Excited levels of an ion with a frozen exponential core, bounded by tangent power laws

In the continuum in three dimensions, H = −½∇² + V(r) in atomic units, with V(r) = −2/r − 2(1/r + 1)e^(−2r). A level (n,ℓ) has n radial nodes and angular momentum ℓ. Bound (1,4), (2,2), (3,1), (2,3), (3,4) and (8,1), with errors relative to each level's binding energy.

Bounds are rounded outwards (lower ones down, upper ones up). Errors and gaps come from the printed numbers.

Here V′ = 2/r² + (2/r² + 4/r + 4)e^(−2r) is positive, and V″ = (−4/r³ − 8/r² − 8/r − 8)e^(−2r) − 4/r³. If V is a convex function of h(r), each tangent c + a h lies below V and bounds every level from below, by min–max. Concavity gives upper bounds. Any contact radius t is valid. The tables round the best t, and give the tangent's a and c, the level in the potential a h, and the bound that results. Errors are measured from the middle of the node count's intervals, in the last table.

For h = −1/r, rV″ + 2V′ = −8r e^(−2r) is negative, so V is concave in h. Then a = 2 + (2 + 4t + 4t²)e^(−2t) and c = (2 + 4t)e^(−2t). The Coulomb levels give E ≤ c − 0.5a²/N², with N = n + ℓ + 1. This is best where t³V′ = 2t + (2t + 4t² + 4t³)e^(−2t) equals N².
level | N | t | a | c | level of a h | upper | error
(1,4) | 6 | 18 | 2.000000 | 2×10⁻¹⁴ | −0.05555556 | −0.0555555 | 0.0050%
(2,2) | 5 | 12.5 | 2.000 | 7×10⁻¹⁰ | −0.08000 | −0.0799 | 2.2%
(3,1) | 5 | 12.5 | 2.000 | 7×10⁻¹⁰ | −0.08000 | −0.0799 | 11%
(2,3) | 6 | 18 | 2.00000 | 2×10⁻¹⁴ | −0.0555556 | −0.055555 | 0.14%
(3,4) | 8 | 32 | 2.000000 | 2×10⁻²⁶ | −0.03125000 | −0.0312499 | 0.0059%
(8,1) | 10 | 50 | 2.000 | 8×10⁻⁴² | −0.02000 | −0.0199 | 5.8%

For h = −1/r^(3/2), rV″ + 5V′/2 = 1/r² + (1/r² + 2/r + 2 − 8r)e^(−2r) is positive, so V is convex in h. Then a = 4√t/3 + 4√t (1 + 2t + 2t²)e^(−2t)/3 and c = 2(−1 + t + 4t²)e^(−2t)/(3t) − 2/(3t). By scaling, E ≥ c + 0.5ε(2a)⁴, where ε is a node-count bound for −∇² − 1/r^(3/2).
level | ε | t | a | c | level of a h | lower | error
(1,4) | −0.0000036803 | 15.3 | 5.215 | −0.04357 | −0.02178 | −0.0654 | 18%
(2,2) | −0.00002039 | 8.6 | 3.910 | −0.07752 | −0.03813 | −0.1157 | 42%
(3,1) | −0.00003862 | 7 | 3.528 | −0.09522 | −0.04786 | −0.1431 | 60%
(2,3) | −0.0000054596 | 13.4 | 4.881 | −0.04975 | −0.02479 | −0.0746 | 34%
(3,4) | −0.0000010267 | 23 | 6.394 | −0.02899 | −0.01373 | −0.0428 | 37%
(8,1) | −0.0000011117 | 23 | 6.394 | −0.02899 | −0.01487 | −0.0439 | 108%

From below, V ≥ −4/r gives E ≥ −8/N²: −0.223 for (1,4), −0.320 for (2,2), −0.320 for (3,1), −0.223 for (2,3), −0.1250 for (3,4) and −0.0800 for (8,1).

A validated node count gives the true levels. They are shown with the gap between the best bounds above and the uncertified mean radius:
level | E between | envelope gap | ⟨r⟩
(1,4) | −0.05555830 and −0.05555829 | 18% | 22.0
(2,2) | −0.08173 and −0.08172 | 44% | 16.8
(3,1) | −0.08959 and −0.08958 | 71% | 16.3
(2,3) | −0.0556315 and −0.0556314 | 34% | 24.0
(3,4) | −0.03125176 and −0.03125175 | 37% | 43.0
(8,1) | −0.02113 and −0.02112 | 114% | 70.5

Of the five steps between these levels in order of energy, the envelopes prove (2,2) < (2,3) and (1,4) < (3,4). Concavity in −1/r itself (Baumgartner–Grosse–Martin) puts (2,3) below (1,4) and (3,1) below (2,2), in fact by 0.000073 and 0.0079.